Lower bounds from spin-reflection positivity for 1,3,5-trimethylenebenzene in the Pariser–Parr–Pople model

The molecule is C₉H₉, with the SMILES [CH2]c1cc([CH2])cc([CH2])c1. Its nine carbons, numbered in that order, have one π orbital each, and the nine bonds are 1–2–3–4–5, 6–7–8, 2–9, 4–6 and 7–9. The Hamiltonian is H = −t Σ hᵢⱼ + U Σ nᵢ↑nᵢ↓ + Σ Vᵢⱼ(nᵢ − 1)(nⱼ − 1), where hᵢⱼ = Σσ (c†ᵢσ cⱼσ + h.c.) hops along a bond. Here t = 2.4 eV and U = 11.26 eV. The geometry is idealized as flat, with bonds of 1.4 Å, regular rings and radial bonds from the rings. The last sum has each pair of atoms once. At r Å apart, Vᵢⱼ is Ohno's form U/√(1 + (Ur/14.4)²) rounded to 0.01 eV, which at the shortest distances gives 7.59 eV at 1.40 Å, 5.25 eV at 2.425 Å and 4.68 eV at 2.80 Å.

E(M) is the lowest energy of this finite lattice model with nine π electrons and Sᶻ = M, that is, with total spin at least M. We certify these energies and the spin gap.

Bounds are rounded outwards (lower ones down, upper ones up), unless marked ≈. Differences and percentages come from the printed numbers.

Atoms 1, 3, 5, 6, 8 and 9 form one sublattice, against three in the other, and we start from half the difference, M = 3/2. Exchange particles and holes for the down spins, with a sign on one sublattice. A state becomes an 84×84 matrix W, indexed by the occupations a of six up electrons and b of six down holes. H acts as L(W) = TW + WT + D∘W, where T is the spinless hopping, ∘ multiplies entries, and D(a, b) = ½Σᵢⱼ Vᵢⱼ(aᵢ − bᵢ)(aⱼ − bⱼ) with Vᵢᵢ = 11.26 eV. Moving one electron from atom 1 to 2 costs D = 11.26 − 7.59 = 3.67 eV. The matrix V has no eigenvalue below 1.76 eV, so the cross term −a·Vb is minus a Gram matrix.

Replacing a Hermitian W by |W| can't raise that term and changes no other, so some lowest state has W₀ ⪰ 0 (Lieb). If W ≻ 0 and L(W) ⪰ eW, then E(3/2) tr(W₀W) = tr(W₀L(W)) ≥ e tr(W₀W). This matrix form of Barta's bound needs only 84×84 factorizations for 7,056 amplitudes. The Hückel levels are ±5.367, ±3.394 (twice) and 0 (three times) eV. W = 1 has L(W) = 2T, so the lowest six give e ≈ 2×(−12.155) = −24.310 eV. The best determinant found gives −16.97251 eV and a converged Lanczos vector −17.63773 eV. Errors below are measured from the latter, as shares of the correlation energy between the two, 0.66522 eV.

The matrix exp(−βT) is a projected spin-density-wave state, and multiplying its entries by exp(−gD), a Jastrow factor, keeps it positive (β and g are in 1/eV). With tr W² = 1 and δ = 10⁻⁷ added to the diagonal, the largest e and the Rayleigh quotient bracket E(3/2) (a dash is below −100):

β | g = 0 | g = 0.02 | g = 0.05 | g = 0.07 | g = 0.1
0.3 | [−26.2, −15.4] | [−19.6, −15.2] | [−18.9, −14.8] | [−19.1, −14.4] | [−19.4, −13.7]
0.5 | [–, −16.66] | [−58, −16.83] | [−20.9, −16.87] | [−18.39, −16.76] | [−18.61, −16.4]
0.7 | [–, −16.69] | [−97, −17.05] | [−29, −17.35] | [−20.1, −17.40] | [−19.0, −17.28]
1.5 | [–, −16.3] | [–, −16.80] | [−50, −17.29] | [−41, −17.47] | [−32, −17.540]
3 | [–, −16.2] | [–, −16.76] | [–, −17.27] | [–, −17.45] | [–, −17.53]
10 | [–, −16.2] | [–, −16.76] | [–, −17.27] | [–, −17.45] | [–, −17.53]

The best lower bound here, at β = 0.5 and g = 0.07, errs by 113%, and the best upper bound, at β = 1.5 and g = 0.1, by 15%. The latter state's own lower bound is worse than that of W = 1. Lanczos vectors grown from W = 1 needn't be positive, so δ is tuned for their lower bounds.

steps | least eigenvalue of W | δ | E(3/2) ≥ | error | E(3/2) ≤ | error
4 | −0.05 | 0.1 | −19.50 | 280% | −14.683 | 444%
8 | −0.005 | 0.1 | −18.27 | 95% | −17.585 | 7.9%
12 | −10⁻⁴ | 0.03 | −17.85 | 32% | −17.63718 | 0.083%
16 | 2×10⁻⁵ | 0.001 | −17.658 | 3.0% | −17.63771 | 0.0030%

After 49 Lanczos steps, W's eigenvalues begin 0.965, 0.130, 0.107, 0.107 and 0.086. With δ = 10⁻⁷ it proves −17.63775 ≤ E(3/2) ≤ −17.63773 eV, in 0.05 s. Other sectors go the same way.

M | size of W | free electrons | E(M) ≥ | E(M) ≤ | E(M) − E(M − 1)
1/2 | 126 | −24.310 | −17.6378 | −17.6377 | –
3/2 | 84 | −24.310 | −17.6378 | −17.6377 | [−0.0001, 0.0001]
5/2 | 36 | −17.522 | −12.6442 | −12.6441 | [4.9935, 4.9937]
7/2 | 9 | −10.734 | −7.1635 | −7.1634 | [5.4806, 5.4808]
9/2 | 1 | 0.000 | 0.0000 | 0.0000 | [7.1634, 7.1635]

So E(3/2) belongs to a quartet, no state lies more than 0.0001 eV below it, and the lowest state of higher spin is 4.9935 to 4.9937 eV above it, against 6.788 eV for free electrons.